Exactly solvable pieces for the spin-3/2 Heisenberg model on a modulated ruby lattice, J = (1, −3/4, 1, 1/4)

Spins 3/2 sit on an infinite ruby lattice with a periodic pattern of couplings. Its 2D cell has six sites (A1 to A4, B1, B2), and B2(1,0) is B2 shifted by (1,0) cells. Each cell's twelve bonds form four symmetry classes:
class 1, J₁ = 1: A1–B1, A2–B2(1,0), A3–B1(−1,0), A4–B2 (making three-site paths)
class 2, J₂ = −3/4: A1–A3, A2–A4 (making dimers)
class 3, J₃ = 1: A1–A2(0,−1), A3–A4(0,−1) (making dimers)
class 4, J₄ = 1/4: A1–B2, A2–B1, A3–B2, A4–B1 (making three-site paths)
H = Σ J Sᵢ·Sⱼ counts each bond once, with ħ = 1. Bound the ground-state energy per site, e.

Decimal bounds are rounded outwards (lower ones down, upper ones up). Gaps and percentages come from the printed numbers.

Let cₖ be the mean of ⟨S·S⟩ over class k. The classes have 2/3, 1/3, 1/3 and 2/3 bonds per site, so e = (2/3)c₁ − (1/4)c₂ + (1/3)c₃ + (1/6)c₄. An operator inequality on a small piece, averaged over its symmetry copies, constrains c₁, c₂, c₃ and c₄ in any state. Minimizing e under such constraints gives a lower bound. A piece's sites are numbered as listed, and a sum of spins shares its letter with its quantum number.

Single bonds allow −15/4 ≤ c₁, c₂, c₃, c₄ ≤ 9/4, so e ≥ −79/16, with the optimum c = (−15/4, 9/4, −15/4, −15/4).

Stars.
(a) On the two-arm star {A1, B1, A2(0,−1)}, K = S₂+S₃ and T = S₁+K give S₁·K = (1/2)T(T+1) − (1/2)K(K+1) − 15/8, with minimum −6 at (K, T) = (3, 3/2) (next −9/2 at (2, 1/2), then −7/2 at (3, 5/2)). Its bonds 1–2 (class 1) and 1–3 (class 3) give c₁ + c₃ ≥ −6, which the last optimum's −15/2 violates.
(b) The two-arm star {B1, A1, A3(1,0)} has the levels of (a). Its two bonds of class 1 give 2c₁ ≥ −6, which the last optimum's −15/2 violates.
(c) On the three-arm star {A1, B1, B2, A2(0,−1)}, K = S₂+S₃+S₄ and T = S₁+K give S₁·K = (1/2)T(T+1) − (1/2)K(K+1) − 15/8, with minimum −33/4 at (K, T) = (9/2, 3) (next −27/4 at (7/2, 2), then −21/4 at (5/2, 1)). Its bonds 1–2 (class 1), 1–4 (class 3) and 1–3 (class 4) give c₁ + c₃ + c₄ ≥ −33/4, which the last optimum's −45/4 violates.
By c₂ ≤ 9/4, (a), (b) and (c), e = (1/4)(−c₂) + (1/6)(c₁ + c₃) + (1/6)(2c₁) + (1/6)(c₁ + c₃ + c₄) ≥ −9/16 − 1 − 1 − 11/8 = −63/16, now at c = (−3, 9/4, −3, −9/4).

Simplices gain nothing, as c = (−3, 9/4, −3, −9/4) still satisfies the one inequality kept for these pieces: c₂ + 2c₄ ≥ −21/4, from equal weights on the triangle {A1, A3, B2}.

Complete multipartite pieces.
(d) On the square {A1, A4, B1, B2} (opposite corners first), K = S₁+S₂, L = S₃+S₄ and T = K+L give K·L = (1/2)T(T+1) − (1/2)L(L+1) − (1/2)K(K+1), with minimum −12 at (K, L, T) = (3, 3, 0) (next −11 at (3, 3, 1)). Its bonds 1–3, 2–4 (class 1) and 1–4, 2–3 (class 4) give 2c₁ + 2c₄ ≥ −12, which the last optimum's −21/2 satisfies.
They gain nothing, as c = (−3, 9/4, −3, −9/4) still satisfies both inequalities kept for these pieces. The other is 2c₂ + 2c₃ ≥ −12, from equal weights on the square {A1, A4(0,−1), A3, A2(0,−1)} (opposite corners first).

Pieces with weighted inner bonds gain nothing, as c = (−3, 9/4, −3, −9/4) still satisfies all 40 inequalities kept for these pieces, which aren't listed here.

Trial states give upper bounds.
Put B1 and B2 down and A1, A2, A3 and A4 up, reversing with each step along the second axis. Then 4 of 4, 0 of 2, 2 of 2 and 4 of 4 bonds are antiparallel, so c = (−9/4, 9/4, −9/4, −9/4) and e ≤ −51/16 = −3.1875.
On each antiparallel bond of class 1 or 3, with i up and j down, now apply exp(−2iθ SˣᵢSʸⱼ), and write s = sin θ, u = cos θ. These gates commute, and a partner of spin S shortens a site's mean spin by u^(2S). Summing 2S over a site's partners gives m = 6. With g = uᵐ⁻¹, a gated bond's ⟨S·S⟩ is multiplied by gᵢgⱼ + s(gᵢ + gⱼ), and any other's by u^(2S) for each partner that its ends don't share:
  c₁ = −(9/4)u¹⁰ − (9/2)su⁵
  c₂ = (9/4)u¹²
  c₃ = −(9/4)u¹⁰ − (9/2)su⁵
  c₄ = −(9/4)u¹²
At s = 0.13, c ≈ (−2.6268, 2.0313, −2.6268, −2.0313) and e ≤ −3.4731.

Each row keeps the pieces above it, except in the last column. Gaps run from the exact fractions above to the −3.4731 of the gated state, relative to its magnitude.
pieces added | inequalities kept for these pieces (the strongest for each left side) | e ≥ | gap | e ≥ from these and single bonds
single bonds | 8 | −4.9375 | 42% | −4.9375
stars | 15 | −3.9375 | 13% | −3.9375
simplices | 1 | −3.9375 | 13% | −4.9375
complete multipartite pieces | 2 | −3.9375 | 13% | −4.6875
pieces with weighted inner bonds | 40 | −3.9375 | 13% | −4.5625
The last column also rests on:
  4c₁ + c₂ + 4c₄ ≥ −75/4, from weights 2 (1–2, 1–3, 1–4, 1–5) and 1 (4–5) on the 5-site piece {B1, A1, A3(1,0), A2, A4}
  for complete multipartite pieces, e = (1/2)c₁ + (1/4)(−c₂) + (1/3)c₃ + (1/12)(2c₁ + 2c₄) ≥ −15/8 − 9/16 − 5/4 − 1 = −75/16
  for pieces with weighted inner bonds, e = (1/2)c₁ + (7/24)(−c₂) + (1/3)c₃ + (1/24)(4c₁ + c₂ + 4c₄) ≥ −15/8 − 21/32 − 5/4 − 25/32 = −73/16
Of the inequalities kept in all rows together, 51 aren't printed above, as no bound in the table needs them.

So −3.9375 ≤ e ≤ −3.4731. The gated state leaves slack 0.2187 in c₂ ≤ 9/4, 0.7464 in (a), 0.7464 in (b) and 0.9651 in (c). Multiplied by 1/4, 1/6, 1/6 and 1/6, that is 11.8%, 26.8%, 26.8% and 34.6% of the gap of 0.4644. With e ≤ −3.4731, single bonds and the lettered inequalities force −3.000 ≤ c₁ ≤ −1.821; c₂ ≥ 0.392; c₃ ≤ −1.231; −3.679 ≤ c₄ ≤ 0.537.